Model of an ion on its second red and first blue sidebands: which of two sectors lies lower

A doublet (σz = ±1, σ₊ = σ₋† = |↑⟩⟨↓|) couples to an untruncated oscillator a. In units of a's quantum,
H = a†a + 1.5σz + 0.4(a²σ₊ + a†²σ₋) + (a†σ₊ + aσ₋).
E₁ is the lowest energy among the states that H connects to |0,↓⟩ (no quanta), and E₂ the same for |0,↑⟩. Enclose E₂ − E₁.

Bounds are rounded outwards (lower ones down, upper ones up), and pivots are rounded down. Gaps come from the printed numbers.

First sector. a²σ₊ annihilates |0,↓⟩, and a†σ₊ and a†²σ₋ alternately generate |0,↓⟩, |1,↑⟩, |3,↓⟩, |4,↑⟩, |6,↓⟩, …. In this chain d(n) = ⟨n|H|n⟩ and β(n) = ⟨n−1|H|n⟩², counting sites from 0.
|3j,↓⟩: d(2j) = 3j − 1.5, β(2j) = 0.16(3j)(3j−1).
|3j+1,↑⟩: d(2j+1) = (3j+1) + 1.5 = 3j + 2.5, β(2j+1) = 3j+1.
Thus d = −1.5, 2.5, 1.5, 5.5, 4.5, 8.5, 7.5, 11.5, … and β = 0, 1, 0.96, 4, 4.8, 7, 11.52, 10, ….

Second sector. aσ₋ annihilates |0,↑⟩, and a†²σ₋ and a†σ₊ alternately generate |0,↑⟩, |2,↓⟩, |3,↑⟩, |5,↓⟩, |6,↑⟩, ….
|3j,↑⟩: d(2j) = 3j + 1.5, β(2j) = 3j.
|3j+2,↓⟩: d(2j+1) = (3j+2) − 1.5 = 3j + 0.5, β(2j+1) = 0.16(3j+2)(3j+1).
Thus d = 1.5, 0.5, 4.5, 3.5, 7.5, 6.5, 10.5, 9.5, … and β = 0, 0.32, 3, 3.2, 6, 8.96, 9, 17.6, ….

In the first sector, ψ = (50, −13, 5, −1) has Σψ² = 2695 and Σdψ² = −3750 + 422.5 + 37.5 + 5.5 = −3284.5, and the links subtract 2(650√1 + 65√0.96 + 5√4) ≥ 1447.3, so ⟨H⟩ ≤ (−3284.5 − 1447.3)/2695 ≤ −1.755. For any weight q > 0, a link can lower the energy by at most qψ(n)² + (β/q)ψ(n−1)², by a completed square. So H ≥ diag R, with R(n) = d(n) − q(n) − β(n+1)/q(n+1) and q(0) = 0. In the second sector, q(2j) = 0.625(3j) and q(2j+1) = 0.625(3j+2) give
R(2j) = 3j + 1.5 − 0.625(3j) − 0.256(3j+1) = 0.357j + 1.244,
R(2j+1) = 3j + 0.5 − 0.625(3j+2) − 1.6 = 1.125j − 2.35.
Beyond site 4, R(n) ≥ R(5) = −0.1 ≥ x = −0.442, so there the pivots of H − x, eliminated inwards by p(n) = d(n) − x − β(n+1)/p(n+1), are at least q(n). From q(5) = 5, rounding down:
p(4): 7.942 − 8.96/5 → 6.15
p(3): 3.942 − 6/6.15 → 2.966
p(2): 4.942 − 3.2/2.966 → 3.863
p(1): 0.942 − 3/3.863 → 0.165
p(0): 1.942 − 0.32/0.165 → 0.002
All are positive, so E₂ ≥ −0.442 > −1.755 ≥ E₁.

Conversely, for E₂, ψ = (15, −50, 22, −12, 4) has Σψ² = 3369 and Σdψ² = 337.5 + 1250 + 2178 + 504 + 120 = 4389.5, and the links subtract 2(750√0.32 + 1100√3 + 264√3.2 + 48√6) ≥ 5838.7, so ⟨H⟩ ≤ (4389.5 − 5838.7)/3369 ≤ −0.43. For E₁, q(2j) = 0.625(3j) and q(2j+1) = 0.625(3j+1) give
R(2j) = 3j − 1.5 − 0.625(3j) − 1.6 = 1.125j − 3.1,
R(2j+1) = 3j + 2.5 − 0.625(3j+1) − 0.256(3j+2) = 0.357j + 1.363.
Beyond site 3, R(n) ≥ R(4) = −0.85 ≥ x = −1.759, and from q(4) = 3.75:
p(3): 7.259 − 4.8/3.75 → 5.979
p(2): 3.259 − 4/5.979 → 2.589
p(1): 4.259 − 0.96/2.589 → 3.888
p(0): 0.259 − 1/3.888 → 0.001
Hence 1.313 ≤ E₂ − E₁ ≤ −0.43 + 1.759 = 1.329.

With more digits, and the two gaps' sum relative to the splitting of about 1.32:
last site kept | E₁ | E₂ | both gaps/splitting | decided | time
1 | [−1.98, −1.73] | [−1.23, 0.25] | 1.3 | yes | 7 ms
2 | [−1.771, −1.752] | [−1.23, −0.30] | 0.72 | yes | 7 ms
4 | [−1.75708, −1.75685] | [−0.442, −0.430] | 0.0093 | yes | 7 ms
5 | [−1.756952, −1.756929] | [−0.4406, −0.4376] | 0.0023 | yes | 7 ms
7 | [−1.75694331, −1.75694290] | [−0.439286, −0.439213] | 5.6e-5 | yes | 7 ms
So 1.317656 ≤ E₂ − E₁ ≤ 1.317731 from the last row, against 2 without the coupling. The last row's upper states have ⟨a†a⟩ ≈ 0.0911 and ⟨σz⟩ ≈ −0.876, against ⟨a†a⟩ ≈ 2.22 and ⟨σz⟩ ≈ −0.568 (uncertified).

With the couplings scaled by λ:
λ | E₂ − E₁
0.25 | [1.94, 1.95]
0.5 | [1.81, 1.82]
0.75 | [1.59, 1.60]
1 | [1.31, 1.32]
1.25 | [0.955, 0.956]
1.5 | [0.476, 0.477]
2 | [−0.000000210, −0.000000209]
Both levels are continuous in λ, so they cross between λ = 1.5 and 2.